A sum of squares for eight Majorana fermions with eight couplings

The γᵢ are Hermitian, with γᵢγⱼ + γⱼγᵢ = 2δᵢⱼ, and act on 16 states, of both fermion parities. A string is a Hermitian product such as iγ₁γ₂, and squares to 1. Enclose the lowest eigenvalue E₀ of
  (a) H = −iγ₁γ₂ − iγ₅γ₆ + γ₁γ₂γ₃γ₇ + γ₁γ₂γ₅γ₆ + γ₁γ₂γ₅γ₈ + γ₁γ₃γ₅γ₈ − γ₁γ₃γ₆γ₈ + γ₁γ₄γ₆γ₈
  (b) H = −2iγ₁γ₂ + 2iγ₅γ₆ + γ₁γ₂γ₃γ₇ − γ₁γ₂γ₅γ₆ + 2γ₁γ₂γ₅γ₈ + γ₁γ₃γ₅γ₈ + γ₁γ₃γ₆γ₈ + γ₁γ₄γ₆γ₈

Bounds are rounded outwards (lower ones down, upper ones up). Unless stated otherwise, percentages come from the rounded numbers as printed.

(a) Giving each term its own lowest eigenvalue, E₀ ≥ −8. The aim is to write the energy as a constant plus squares A†A, whose means cannot be negative. Take
  A₁ = 1 − 3iγ₁γ₂ − γ₁γ₂γ₅γ₆ + iγ₂γ₃γ₅γ₈ − iγ₂γ₃γ₆γ₈ + iγ₂γ₄γ₆γ₈
    A₁†A₁ = 14 − 6iγ₁γ₂ − 2γ₁γ₂γ₅γ₆ − 6iγ₅γ₆ + 6γ₁γ₃γ₅γ₈ − 6γ₁γ₃γ₆γ₈ + 6γ₁γ₄γ₆γ₈ + 2γ₃γ₄γ₅γ₆
  A₂ = 3 + 3γ₁γ₂γ₃γ₇ − γ₃γ₄γ₅γ₆
    A₂² = 19 + 18γ₁γ₂γ₃γ₇ − 6γ₃γ₄γ₅γ₆
  A₃ = 5γ₅ + 4γ₁γ₂γ₆ + 3γ₁γ₂γ₈
    A₃†A₃ = 50 + 40γ₁γ₂γ₅γ₆ + 30γ₁γ₂γ₅γ₈
Let W = 15A₁†A₁ + 5A₂² + 3A₃†A₃, and compare it with the energy term by term:
operator | coefficient in W | in 90H
iγ₁γ₂ | 15·(−6) = −90 | −90
iγ₅γ₆ | 15·(−6) = −90 | −90
γ₁γ₂γ₃γ₇ | 5·18 = 90 | 90
γ₁γ₂γ₅γ₆ | 15·(−2) + 3·40 = 90 | 90
γ₁γ₂γ₅γ₈ | 3·30 = 90 | 90
γ₁γ₃γ₅γ₈ | 15·6 = 90 | 90
γ₁γ₃γ₆γ₈ | 15·(−6) = −90 | −90
γ₁γ₄γ₆γ₈ | 15·6 = 90 | 90
γ₃γ₄γ₅γ₆ | 15·2 + 5·(−6) = 0 | 0
1 | 15·14 + 5·19 + 3·50 = 455 | 0
So 90H = W − 455. As ⟨W⟩ ≥ 0, E₀ ≥ −91/18 ≥ −5.0556.

For an upper bound, start from the uniform mixture with γ₁γ₂γ₅γ₆ = γ₁γ₂γ₃γ₇ = γ₁γ₃γ₅γ₈ = −1. With c = cos θ and s = sin θ, U = exp(iθG/2) has U†PU = cP + i·sPG if P anticommutes with G. Apply U in turn for
  G = γ₁γ₃γ₆γ₈, c₁ = 3/5, s₁ = 4/5
  G = iγ₅γ₆, c₂ = 21/29, s₂ = −20/29
  G = iγ₆γ₈, c₃ = 12/13, s₃ = 5/13
  G = iγ₂γ₃γ₄γ₆γ₇γ₈, c₄ = 24/25, s₄ = −7/25
Only products of the fixed strings have nonzero means in the starting state, so ⟨iγ₁γ₂⟩ = s₁c₄ = 96/125, ⟨iγ₅γ₆⟩ = s₁c₃c₄ = 1152/1625, ⟨γ₁γ₂γ₃γ₇⟩ = −c₄ = −24/25, ⟨γ₁γ₂γ₅γ₆⟩ = −c₃ = −12/13, ⟨γ₁γ₂γ₅γ₈⟩ = −s₃ = −5/13, ⟨γ₁γ₃γ₅γ₈⟩ = −c₁c₂c₃ = −756/1885, ⟨γ₁γ₃γ₆γ₈⟩ = −c₁s₂c₄ = 288/725, ⟨γ₁γ₄γ₆γ₈⟩ = s₄ = −7/25. This gives ⟨H⟩ = −96/125 − 1152/1625 − 24/25 − 12/13 − 5/13 − 756/1885 − 288/725 − 7/25 ≤ −4.8229.

Hence −5.0556 ≤ E₀ ≤ −4.8229, a gap of 4.8% of the trial energy's depth below the spectrum's mean (at 0). Numerically (uncertified) E₀ ≈ −4.8793, so the lower bound has 76% of the slack. Of the unrounded lower bound's slack in the ground state, in shares rounded to add up, the squares in turn hold 52%, 25%, 23%.

(b) Term by term, E₀ ≥ −11. Take
  A₁ = 6γ₁γ₄γ₆γ₈ + 2iγ₁γ₃γ₆γ₈ − γ₂γ₅γ₇γ₈ + 6γ₂γ₃γ₄γ₆γ₇γ₈
    A₁†A₁ = 77 − 24iγ₃γ₄ + 72γ₁γ₂γ₃γ₇ + 4iγ₁γ₂γ₃γ₅γ₆γ₇ − 12γ₃γ₄γ₅γ₆
  A₂ = 5 + 6iγ₅γ₆ + (1 − 2i)γ₁γ₃γ₆γ₈ + γ₁γ₄γ₆γ₈ − 3iγ₁γ₂γ₆γ₈
    A₂†A₂ = 76 + 60iγ₅γ₆ + 10γ₁γ₃γ₆γ₈ + 10γ₁γ₄γ₆γ₈ + 24γ₁γ₃γ₅γ₈ + 36γ₁γ₂γ₅γ₈ + 4iγ₃γ₄ + 6iγ₂γ₃ + 6iγ₂γ₄
  A₃ = 6γ₁γ₃γ₅γ₈ − 4γ₂γ₃ − 5γ₂γ₃γ₆γ₈
    A₃†A₃ = 77 + 48γ₁γ₂γ₅γ₈ − 60γ₁γ₂γ₅γ₆
  A₄ = 10γ₁ − γ₃ − γ₄ − 9iγ₂ + γ₃γ₅γ₈ + 3γ₃γ₆γ₈ + 3γ₄γ₆γ₈
    A₄†A₄ = 202 − 180iγ₁γ₂ + 20γ₁γ₃γ₅γ₈ + 60γ₁γ₃γ₆γ₈ + 60γ₁γ₄γ₆γ₈ − 18iγ₂γ₃ − 18iγ₂γ₄ + 2γ₃γ₄γ₅γ₈ + 6γ₃γ₄γ₅γ₆
Let W = A₁†A₁ + 6A₂†A₂ + 3A₃†A₃ + 2A₄†A₄:
operator | in W | in 180H
iγ₁γ₂ | 2·(−180) = −360 | −360
iγ₅γ₆ | 6·60 = 360 | 360
γ₁γ₂γ₃γ₇ | 72 | 180
γ₁γ₂γ₅γ₆ | 3·(−60) = −180 | −180
γ₁γ₂γ₅γ₈ | 6·36 + 3·48 = 360 | 360
γ₁γ₃γ₅γ₈ | 6·24 + 2·20 = 184 | 180
γ₁γ₃γ₆γ₈ | 6·10 + 2·60 = 180 | 180
γ₁γ₄γ₆γ₈ | 6·10 + 2·60 = 180 | 180
iγ₃γ₄ | −24 + 6·4 = 0 | 0
iγ₁γ₂γ₃γ₅γ₆γ₇ | 4 | 0
γ₃γ₄γ₅γ₆ | −12 + 2·6 = 0 | 0
iγ₂γ₃ | 6·6 + 2·(−18) = 0 | 0
iγ₂γ₄ | 6·6 + 2·(−18) = 0 | 0
γ₃γ₄γ₅γ₈ | 2·2 = 4 | 0
1 | 77 + 6·76 + 3·77 + 2·202 = 1168 | 0
So 180H = W − 1168 + 108γ₁γ₂γ₃γ₇ − 4γ₁γ₃γ₅γ₈ − 4iγ₁γ₂γ₃γ₅γ₆γ₇ − 4γ₃γ₄γ₅γ₈. As ⟨W⟩ ≥ 0 and no string's mean exceeds 1 in size, E₀ ≥ (−1168 − 108 − 4 − 4 − 4)/180 = −322/45 ≥ −7.1556.

For an upper bound, start from the uniform mixture with iγ₁γ₂ = iγ₃γ₇ = 1, iγ₅γ₆ = −1. Apply U in turn for
  G = γ₁γ₂γ₆γ₈, c₁ = 4/5, s₁ = 3/5
  G = γ₂γ₃γ₆γ₈, c₂ = 24/25, s₂ = −7/25
  G = γ₂γ₄γ₆γ₈, c₃ = 40/41, s₃ = −9/41
  G = γ₂γ₃γ₅γ₈, c₄ = 40/41, s₄ = −9/41
Then ⟨iγ₁γ₂⟩ = c₂c₃c₄ = 1536/1681, ⟨iγ₅γ₆⟩ = −c₁c₂c₃c₄ = −6144/8405, ⟨γ₁γ₂γ₃γ₇⟩ = −c₃ = −40/41, ⟨γ₁γ₂γ₅γ₆⟩ = c₁ = 4/5, ⟨γ₁γ₂γ₅γ₈⟩ = −s₁c₄ = −24/41, ⟨γ₁γ₃γ₅γ₈⟩ = c₂c₃s₄ = −1728/8405, ⟨γ₁γ₃γ₆γ₈⟩ = s₂ = −7/25, ⟨γ₁γ₄γ₆γ₈⟩ = c₂s₃c₄ = −1728/8405. This gives ⟨H⟩ = −2·(1536/1681) + 2·(−6144/8405) − 40/41 − 4/5 + 2·(−24/41) − 1728/8405 − 7/25 − 1728/8405 ≤ −6.9269.

Hence −7.1556 ≤ E₀ ≤ −6.9269, a gap of 3.3% of the trial energy's depth below the spectrum's mean (at 0). Numerically E₀ ≈ −6.9754, so the lower bound has 79% of the slack. The squares hold 17%, 14%, 9%, 15%, and the leftover terms 45%.